Ising asymmetric ladder, with J₁, J₂, J₃, J₄, J₅, J₆ and h

Each cell of an infinite asymmetric ladder has spins a and b, each ±1. A prime marks a spin of the previous cell, and a double prime one of the cell before that. The energy is the sum over cells of w = J₁ab + J₂aa′ + J₃bb′ + J₄ab′ + J₅ba′ + J₆bb″ − h(a + b). Bound the least energy per cell, E₀, over all sequences, for (J₁, J₂, J₃, J₄, J₅, J₆, h) = (2, 3, 2, 2, 1, 2, 3), (1, −1, 3, 2, −2, 1, 1) and (3, 3, 2, −2, −2, 2, 8).

Write a cell (a, b) as U = ++, X = +−, Y = −+ or D = −−. A sequence is a walk v → v′ on 16 states, the last two cells, and w(x) is the cost of appending x. For any function u, u(v′) − u(v) telescopes, so E₀ ≥ min [w + u(v′) − u(v)] over all steps. Any cycle's mean cost is an upper bound, and the best u reaches the minimum mean cycle.

For (2, 3, 2, 2, 1, 2, 3), no step is cheaper than appending U to XD, so E₀ ≥ 2 − 3 − 2 − 2 − 1 − 2 − 6 = −14. Let fₖ(v) = min [w + fₖ₋₁(v′)], with f₀ = 0, be the least cost of k steps from v.

v | w(U) | w(X) | w(Y) | w(D) | f₁ | f₂ | f₃ | f₄ | f₅ | f₆
UU | 6 | −2 | −2 | −2 | −2 | −12 | −18 | −24 | −26 | −32
UX | −2 | −2 | −2 | 6 | −2 | −8 | −14 | −20 | −26 | −32
UY | −2 | −6 | 2 | 6 | −6 | −8 | −14 | −20 | −26 | −32
UD | −10 | −6 | 2 | 14 | −10 | −16 | −22 | −24 | −30 | −36
XU | 2 | 2 | −6 | 2 | −6 | −12 | −14 | −20 | −26 | −32
XX | −6 | 2 | −6 | 10 | −6 | −12 | −18 | −24 | −30 | −36
XY | −6 | −2 | −2 | 10 | −6 | −8 | −18 | −24 | −30 | −32
XD | −14 | −2 | −2 | 18 | −14 | −20 | −26 | −28 | −34 | −40
YU | 6 | −2 | −2 | −2 | −2 | −12 | −18 | −24 | −26 | −32
YX | −2 | −2 | −2 | 6 | −2 | −8 | −14 | −20 | −26 | −32
YY | −2 | −6 | 2 | 6 | −6 | −8 | −14 | −20 | −26 | −32
YD | −10 | −6 | 2 | 14 | −10 | −16 | −22 | −24 | −30 | −36
DU | 2 | 2 | −6 | 2 | −6 | −12 | −14 | −20 | −26 | −32
DX | −6 | 2 | −6 | 10 | −6 | −12 | −18 | −24 | −30 | −36
DY | −6 | −2 | −2 | 10 | −6 | −8 | −18 | −24 | −30 | −32
DD | −14 | −2 | −2 | 18 | −14 | −20 | −26 | −28 | −34 | −40

Cutting the walk into free pieces of k steps gives E₀ ≥ min fₖ/k = −14, −10, −26/3, −7, −34/5, −20/3. Karp's algorithm finds the cycle (UYXXYUD), which gives E₀ ≤ −38/7, leaving gaps of 37%, 20%, 14%, 6.7%, 5.9%, 5.3%. Gaps are relative to the full range of the energy per cell, from the minimum to the maximum mean cycle, 164/7. Take u = min [fₖ + (38/7)k] over k = 0 to 6. Then no excess Δ = w + u(v′) − u(v) + 38/7 is negative:

v | u | Δ(U) | Δ(X) | Δ(Y) | Δ(D)
UU | −16/7 | 80/7 | 40/7 | 36/7 | 0
UX | 0 | 16/7 | 0 | 4/7 | 12/7
UY | −4/7 | 12/7 | 0 | 52/7 | 44/7
UD | −40/7 | 0 | 12/7 | 72/7 | 108/7
XU | −8/7 | 44/7 | 60/7 | 0 | 20/7
XX | −24/7 | 12/7 | 52/7 | 0 | 64/7
XY | −20/7 | 0 | 44/7 | 40/7 | 88/7
XD | −68/7 | 0 | 68/7 | 72/7 | 164/7
YU | −16/7 | 80/7 | 40/7 | 36/7 | 0
YX | 0 | 16/7 | 0 | 4/7 | 12/7
YY | −4/7 | 12/7 | 0 | 52/7 | 44/7
YD | −40/7 | 0 | 12/7 | 72/7 | 108/7
DU | −8/7 | 44/7 | 60/7 | 0 | 20/7
DX | −24/7 | 12/7 | 52/7 | 0 | 64/7
DY | −20/7 | 0 | 44/7 | 40/7 | 88/7
DD | −68/7 | 0 | 68/7 | 72/7 | 164/7

Δ vanishes along UD → DU → UY → YX → XX → XY → YU → UD, which repeats (UYXXYUD), so E₀ = (−J₁ − 5J₂ − J₃ − J₄ − J₅ − 5J₆ − 2h)/7 = −38/7. No other cycle ties. A cheapest fault, …(UYXXYUD) UYXYUD (UYXXYUD)…, pays 4/7 on YX → XY. Now vary h ≥ 0 alone. As E₀ is concave, certificates at the crossings and limits (not shown) prove the whole table.

a ground state | E₀ | range
(UYXD) | −5 | 0 ≤ h ≤ 3/2
(UYXXYUD) | (−32 − 2h)/7 | 3/2 ≤ h ≤ 5
(UYX) | (−8 − 2h)/3 | 5 ≤ h ≤ 8
(UXUY) | −h | 8 ≤ h ≤ 10
(UUX) | (10 − 4h)/3 | 10 ≤ h ≤ 13
(U) | 12 − 2h | h ≥ 13

For (1, −1, 3, 2, −2, 1, 1), no step is cheaper than appending U to XX, so E₀ ≥ 1 − 1 − 3 − 2 − 2 − 1 − 2 = −10.

v | w(U) | w(X) | w(Y) | w(D) | f₁ | f₂ | f₃ | f₄
UU | 2 | −2 | 0 | 0 | −2 | −10 | −12 | −18
UX | −8 | 0 | −2 | 10 | −8 | −10 | −16 | −22
UY | 8 | −4 | 2 | −6 | −6 | −12 | −18 | −20
UD | −2 | −2 | 0 | 4 | −2 | −12 | −14 | −20
XU | 0 | 0 | −2 | 2 | −2 | −8 | −14 | −20
XX | −10 | 2 | −4 | 12 | −10 | −12 | −18 | −24
XY | 6 | −2 | 0 | −4 | −4 | −10 | −16 | −18
XD | −4 | 0 | −2 | 6 | −4 | −10 | −12 | −18
YU | 2 | −2 | 0 | 0 | −2 | −10 | −12 | −18
YX | −8 | 0 | −2 | 10 | −8 | −10 | −16 | −22
YY | 8 | −4 | 2 | −6 | −6 | −12 | −18 | −20
YD | −2 | −2 | 0 | 4 | −2 | −12 | −14 | −20
DU | 0 | 0 | −2 | 2 | −2 | −8 | −14 | −20
DX | −10 | 2 | −4 | 12 | −10 | −12 | −18 | −24
DY | 6 | −2 | 0 | −4 | −4 | −10 | −16 | −18
DD | −4 | 0 | −2 | 6 | −4 | −10 | −12 | −18

So E₀ ≥ min fₖ/k = −10, −6, −6, −6. Karp's algorithm finds the cycle (UYDX), which gives E₀ ≤ −5, leaving gaps of 45%, 9.1%, 9.1%, 9.1%. Gaps are relative to the full range, 11. Take u = min [fₖ + 5k] over k = 0 to 4. Then no excess Δ = w + u(v′) − u(v) + 5 is negative:

v | u | Δ(U) | Δ(X) | Δ(Y) | Δ(D)
UU | 0 | 7 | 0 | 2 | 3
UX | −3 | 0 | 3 | 5 | 18
UY | −3 | 16 | 1 | 7 | 0
UD | −2 | 5 | 0 | 6 | 11
XU | 0 | 5 | 2 | 0 | 5
XX | −5 | 0 | 7 | 5 | 22
XY | −1 | 12 | 1 | 3 | 0
XD | 0 | 1 | 0 | 2 | 11
YU | 0 | 7 | 0 | 2 | 3
YX | −3 | 0 | 3 | 5 | 18
YY | −3 | 16 | 1 | 7 | 0
YD | −2 | 5 | 0 | 6 | 11
DU | 0 | 5 | 2 | 0 | 5
DX | −5 | 0 | 7 | 5 | 22
DY | −1 | 12 | 1 | 3 | 0
DD | 0 | 1 | 0 | 2 | 11

Δ vanishes along DX → XU → UY → YD → DX, which repeats (UYDX), so E₀ = J₅ − J₄ − J₆ = −5. No other cycle ties. A cheapest fault, …(UYDX) UYXUYDX (UYDX)…, pays 1 on UY → YX. Now vary J₅ alone.

a ground state | E₀ | range
(UYDX) | J₅ − 3 | J₅ ≤ −1
(UX) | −4 | −1 ≤ J₅ ≤ 0
(UXX) | (−12 − J₅)/3 | 0 ≤ J₅ ≤ 3
(UD) | −2 − J₅ | J₅ ≥ 3

For (3, 3, 2, −2, −2, 2, 8), no step is cheaper than appending U to XY, so E₀ ≥ 3 − 3 + 2 − 2 + 2 − 2 − 16 = −16.

v | w(U) | w(X) | w(Y) | w(D) | f₁ | f₂ | f₃ | f₄ | f₅
UU | −10 | −4 | −2 | 16 | −10 | −20 | −30 | −42 | −52
UX | −10 | 4 | −10 | 16 | −10 | −26 | −36 | −46 | −56
UY | −12 | −14 | 8 | 18 | −14 | −24 | −40 | −50 | −60
UD | −12 | −6 | 0 | 18 | −12 | −26 | −36 | −46 | −58
XU | −14 | 0 | −6 | 20 | −14 | −24 | −34 | −46 | −56
XX | −14 | 8 | −14 | 20 | −14 | −30 | −40 | −50 | −60
XY | −16 | −10 | 4 | 22 | −16 | −26 | −36 | −46 | −58
XD | −16 | −2 | −4 | 22 | −16 | −30 | −40 | −50 | −62
YU | −10 | −4 | −2 | 16 | −10 | −20 | −30 | −42 | −52
YX | −10 | 4 | −10 | 16 | −10 | −26 | −36 | −46 | −56
YY | −12 | −14 | 8 | 18 | −14 | −24 | −40 | −50 | −60
YD | −12 | −6 | 0 | 18 | −12 | −26 | −36 | −46 | −58
DU | −14 | 0 | −6 | 20 | −14 | −24 | −34 | −46 | −56
DX | −14 | 8 | −14 | 20 | −14 | −30 | −40 | −50 | −60
DY | −16 | −10 | 4 | 22 | −16 | −26 | −36 | −46 | −58
DD | −16 | −2 | −4 | 22 | −16 | −30 | −40 | −50 | −62

So E₀ ≥ min fₖ/k = −16, −15, −40/3, −25/2, −62/5. Karp's algorithm finds the cycle (UYXY), which gives E₀ ≤ −21/2, leaving gaps of 17%, 14%, 8.7%, 6.2%, 5.8%. Gaps are relative to the full range, 65/2. Take u = min [fₖ + (21/2)k] over k = 0 to 5. Then no excess Δ = w + u(v′) − u(v) + 21/2 is negative:

v | u | Δ(U) | Δ(X) | Δ(Y) | Δ(D)
UU | 0 | 1/2 | 3/2 | 0 | 21
UX | −5 | 3/2 | 21/2 | 0 | 22
UY | −17/2 | 7 | 0 | 37/2 | 63/2
UD | −11/2 | 0 | 1 | 21/2 | 49/2
XU | −4 | 1/2 | 19/2 | 0 | 29
XX | −9 | 3/2 | 37/2 | 0 | 30
XY | −11/2 | 0 | 1 | 23/2 | 65/2
XD | −19/2 | 0 | 9 | 21/2 | 65/2
YU | 0 | 1/2 | 3/2 | 0 | 21
YX | −5 | 3/2 | 21/2 | 0 | 22
YY | −17/2 | 7 | 0 | 37/2 | 63/2
YD | −11/2 | 0 | 1 | 21/2 | 49/2
DU | −4 | 1/2 | 19/2 | 0 | 29
DX | −9 | 3/2 | 37/2 | 0 | 30
DY | −11/2 | 0 | 1 | 23/2 | 65/2
DD | −19/2 | 0 | 9 | 21/2 | 65/2

Δ vanishes along XY → YU → UY → YX → XY, which repeats (UYXY), so E₀ = (J₄ + J₅ − J₁ − 2J₂ − h)/2 = −21/2. No other cycle ties. A cheapest fault, …(UYXY) UUYXY (UYXY)…, pays 1/2 on YU → UU. Now vary J₄ alone.

a ground state | E₀ | range
(U) | J₄ − 8 | J₄ ≤ −3
(UYXY) | (J₄ − 19)/2 | −3 ≤ J₄ ≤ −7/5
(UYX) | (−32 − J₄)/3 | −7/5 ≤ J₄ ≤ 10
(UYDX) | −4 − J₄ | J₄ ≥ 10